Laser alignment of 3-methylenecyclobutanone at 50 GW/cm²

Treat 3-methylenecyclobutanone (SMILES C=C1CC(=O)C1) as a rigid rotor with polarizabilities 12.23, 8.98 and 6.53 Å³ along its principal axes of inertia a, b and c (B3LYP/def2-SVPD), in a linearly polarized, nonresonant laser. With no angular momentum about the polarization, a state is a function of the polarization's direction n = (x, y, z) in that frame. In GHz, with L = −i n×∇ on the unit sphere, rounded rotational constants, a coupling of 0.3163 per Å³·GW/cm² and an isotropic shift dropped,

H = 10.7 L_x² + 2.55 L_y² + 2.12 L_z² − 90.1x² − 38.7y².

Ignoring nuclear spin, bound the ground level E, the distance δ to the lowest level that is odd under n → −n, and the alignment ⟨x²⟩. All claims are about this model, not about experiment.

Bounds, including derived ones, are rounded outwards (lower ones down, upper ones up). Percentages come from the printed numbers.

Write X = x², Y = y² and Z = z², so that X + Y + Z = 1. Since ‖(iL_x − w·yz)ψ‖² ≥ 0, L_x² ≥ w(Z − Y) − w²YZ for any real w, and cyclically for the other axes. The choices w = (−0.67, 5.2, −4.54) give

10.7 L_x² ≥ −7.169(Z − Y) − 4.80323YZ,
2.55 L_y² ≥ 13.26(X − Z) − 68.952ZX,
2.12 L_z² ≥ −9.6248(Y − X) − 43.696592XY,

so H ≥ U ≈ −67.215X − 41.156Y − 20.429Z − 4.803YZ − 68.952ZX − 43.697XY. A quadratic on a triangle is lowest at a corner, or at a stationary point of an edge or of the inside. The corners give −67.215, −41.156 and −20.429, and the stationary points −68.997 at (0.839, 0, 0.161), −68.995 at (0.798, 0.202, 0) and −69.012 at (0.818, 0.099, 0.083). Hence E ≥ −69.02, where the potential alone gives −90.1.

The table shows what each square is worth, with the other w's optimized again. If the w's add to zero, U is the local energy of the exponential of a quadratic form, as in Barta's method. Slack is the distance to the best upper bound below, −66.956445510, relative to the zero-point energy 23.1.

choice | bound | slack
all three free | −69.02 | 8.9%
sum zero: (−0.67, 5.2, −4.53) | −69.02 | 8.9%
without 10.7 L_x² | −69.17 | 9.6%
without 2.55 L_y² | −77.3 | 45%
without 2.12 L_z² | −74.17 | 31%

Here the third free parameter gains almost nothing over Barta's form.

From above, |x|⁴ has ⟨x²⟩ = 9/11 and energy 4.67·16/7 − 90.1·9/11 − 38.7/11, so E ≤ −66.56, too high by 1.7% of the zero-point energy. To converge, keep the spherical harmonics of one parity up to degree J (Ritz's upper bound), and among the rest replace the potential by −90.1. That lowers H and leaves only degree J + 2 coupled, while higher degrees lie above 2.12(J + 4)(J + 5) − 90.1.

J (even, odd) | E | odd level | δ | time
0, 1 | [−87, −42] | [−79, −57] | [−37, 30] | 10 ms
2, 3 | [−70.7, −63.8] | [−67.6, −66.0] | [−3.8, 4.7] | 10 ms
4, 5 | [−67.04, −66.79] | [−66.931, −66.897] | [−0.15, 0.15] | 10 ms
6, 7 | [−66.9572, −66.9536] | [−66.92200, −66.92167] | [0.0316, 0.0356] | 20 ms
8, 9 | [−66.956449, −66.956425] | [−66.9219442, −66.9219426] | [0.034480, 0.034507] | 30 ms
10, 11 | [−66.956445591, −66.956445510] | [−66.921943961, −66.921943955] | [0.0345015, 0.0345017] | 40 ms

This passes the three squares at J = 4. Without the laser δ would be 4.67, so it is now 0.0074 of that. E is concave in the coefficient 90.1 of −x², with slope −⟨x²⟩. It is at least −66.2248 at 89.2 and −67.6894 at 91, and at most −66.9564 midway. So (−66.2248 + 66.9564)/0.9 ≤ ⟨x²⟩ ≤ (−66.9564 + 67.6894)/0.9, and the a axis of 3-methylenecyclobutanone has 0.8128 ≤ ⟨x²⟩ ≤ 0.8145. The last Ritz state has means (0.814, 0.099, 0.088) for (X, Y, Z), uncertified.

Gaps and ratios use the printed bounds unless stated. Intermediate decimals and uncertified values are each rounded from full precision.